Ten strictly correlated electrons in a three-dimensional harmonic dot

In continuous three-dimensional space, ten electrons have the angle-averaged density ρ of oscillator orbitals of unit length. By radial nodes and angular momentum, the occupations are 2 in (0, 0), 6 in (0, 1) and 2 in (1, 0). Pairs at distance d repel with w = 1/d. V is the least mean repulsion of any plan, a joint distribution of the 10 positions with density ρ.

Bounds on V and on integrals are rounded outwards (lower ones down, upper ones up), and percentages come from the printed numbers unless stated otherwise. The tangent's constant term is rounded down.

For a closed-form bound, project each position stereographically to a unit vector X in four dimensions, with r = 1.3 on the equator. Then 1/d = cc′/|X − X′| for c² = 2.6/(1.69 + r²). By its tangent in |X − X′|² near 1.5², 1/|X − X′| is at least 0.7037 + 0.2963 X·X′. The pair sums are squares of Σc and ΣcX less self-terms, and a mean square is at least the squared mean. With ∫ρc ≥ 8.423, ∫ρc² ≤ 7.400 and |∫ρcX| ≥ 0.35, this gives V ≥ ½[0.7037(8.423² − 7.400) + 0.2963(0.35² − 7.400)] ≥ 21.2.

Upper bounds. The mean number N(r) within r is 1, 2, … at r = 0.702, 0.934, 1.12, 1.29, 1.45, 1.61, 1.78, 1.98, 2.25. Cut ρ into 2000 thin shells of equal weight, deal them into 200 equally likely configurations, optimize each one's angles and rotate it at random. Placing electrons at N(r) = t, 1 + t, 2 + t, … for 0 < t < 1 gives V ≤ 22.330, the zigzag t, 2 − t, 2 + t, 4 − t, 4 + t, … gives 22.278, and annealing the deal gives 22.266 (6 s).

Lower bounds. Suppose w ≥ g = u(r) + u(r′) + Σ_{l≤L} K_l(r, r′) P_l(cos θ) at all radii and mutual angles θ, where each kernel K_l is positive semidefinite. Summed over all pairs and self-pairs, its term is a sum of squared multipole moments, which average at least those of ρ (zero for l > 0). So V ≥ 9∫ρu + ½∬ρρK₀ − ½Σ∫ρK_l(r, r). A semidefinite program finds g in 18 radial splines, and interval arithmetic checks it everywhere, lowering it slightly where needed. Gaps to the best plan are relative to its repulsion:
L | unknowns | V ≥ | gap | time | g at r = r′ = 1.4
0 | 171 | 16.631 | 25% | 5 s | 0.357
1 | 342 | 21.304 | 4.3% | 7 s | 0.502 + 0.209 cos θ
2 | 513 | 22.062 | 0.92% | 6 s | 0.547 + 0.277 cos θ + 0.087 P₂
3 | 684 | 22.232 | 0.15% | 9 s | 0.573 + 0.322 cos θ + 0.140 P₂ + 0.039 P₃
4 | 855 | no gain | 0.15% | 11 s | 0.573 + 0.322 cos θ + 0.140 P₂ + 0.038 P₃
Terms of g under 0.0005 in size are left out.

So 22.232 ≤ V ≤ 22.266. What follows is uncertified. In the best plan, multipole fluctuations account for 14% of the unrounded gap (l = 1), 15% (l = 2) and 8% (l = 3). The rest is any other l, w − g on the plan's pairs, and discretization.

The bound's derivative approximates the Kantorovich potential v = δV/δρ; a trap −v would balance the repulsion. The last three columns are averages over the best plan, for an electron at r and for the count within r:
r | N(r) | ρ | v − v(2.7) | r² × outward force | distance to nearest neighbour | count's variance
0.39 | 0.20 | 0.78 | 3.42 | 0.16 | 1.3 | 0.16
0.58 | 0.61 | 0.66 | 3.20 | 0.47 | 1.3 | 0.24
0.84 | 1.56 | 0.50 | 2.80 | 1.23 | 1.3 | 0.53
1 | 2.34 | 0.42 | 2.52 | 1.84 | 1.3 | 0.74
1.2 | 3.47 | 0.33 | 2.16 | 2.66 | 1.4 | 0.92
1.4 | 4.70 | 0.26 | 1.80 | 3.48 | 1.4 | 0.26
1.5 | 5.33 | 0.22 | 1.62 | 3.91 | 1.5 | 0.44
1.7 | 6.56 | 0.16 | 1.28 | 4.64 | 1.6 | 1.41
1.9 | 7.64 | 0.11 | 0.975 | 5.28 | 1.7 | 0.93
2.1 | 8.51 | 0.068 | 0.692 | 5.86 | 1.8 | 0.64
2.4 | 9.37 | 0.028 | 0.319 | 6.57 | 2.1 | 0.23
2.7 | 9.78 | 0.0093 | 0 | 7.13 | 2.3 | 0.17

How closely the rounded series for g follow w at r = r′ = 1.4:
θ | w | L = 1 | L = 2 | L = 3
15° | 2.736 | 0.704 | 0.893 | 1.041
30° | 1.380 | 0.683 | 0.841 | 0.952
45° | 0.933 | 0.650 | 0.765 | 0.829
60° | 0.714 | 0.607 | 0.675 | 0.699
75° | 0.587 | 0.556 | 0.584 | 0.587
90° | 0.505 | 0.502 | 0.504 | 0.503
105° | 0.450 | 0.448 | 0.441 | 0.447
120° | 0.412 | 0.398 | 0.398 | 0.412
150° | 0.370 | 0.321 | 0.361 | 0.369
180° | 0.357 | 0.293 | 0.357 | 0.352

Each program's dual is a relaxed pair distribution. In any plan 10 + 2⟨Σ_{i<j} P_l(cos θ)⟩ is a mean square, but these distributions need to keep it nonnegative only for l ≤ L:
l | L = 1 | L = 2 | L = 3 | plan
1 | 0.3 | 0.1 | 0.03 | 0.1
2 | −31 | 1.4 | 1.3 | 1.0
3 | 24 | −19 | 0.8 | 0.1
4 | 35 | 44 | 5 | 2.8
5 | −5 | 0.6 | 29 | 25
6 | −5 | 22 | 8 | 16

Some of the plan's configurations, as radii and angles from the outermost, with their repulsion before rounding:
2.9 at 0°, 1.7 at 128°, 1.7 at 126°, 1.7 at 122°, 1.6 at 119°, 1.3 at 67°, 1.2 at 59°, 1.1 at 61°, 1.1 at 58°, 0.31 at 177°: repulsion 22.4
2.6 at 0°, 1.9 at 126°, 1.8 at 126°, 1.8 at 118°, 1.7 at 118°, 1.3 at 70°, 1.1 at 61°, 1.0 at 61°, 1.0 at 60°, 0.45 at 178°: repulsion 22.3
2.5 at 0°, 2.0 at 126°, 1.9 at 124°, 1.8 at 116°, 1.7 at 114°, 1.3 at 73°, 1.1 at 60°, 0.96 at 63°, 0.92 at 60°, 0.54 at 177°: repulsion 22.2
2.4 at 0°, 2.1 at 114°, 2.1 at 109°, 1.6 at 127°, 1.6 at 124°, 1.4 at 70°, 1.2 at 65°, 0.87 at 61°, 0.82 at 57°, 0.61 at 159°: repulsion 22.2
2.3 at 0°, 2.2 at 110°, 2.1 at 109°, 1.6 at 126°, 1.5 at 126°, 1.4 at 69°, 1.2 at 66°, 0.81 at 60°, 0.80 at 59°, 0.67 at 156°: repulsion 22.3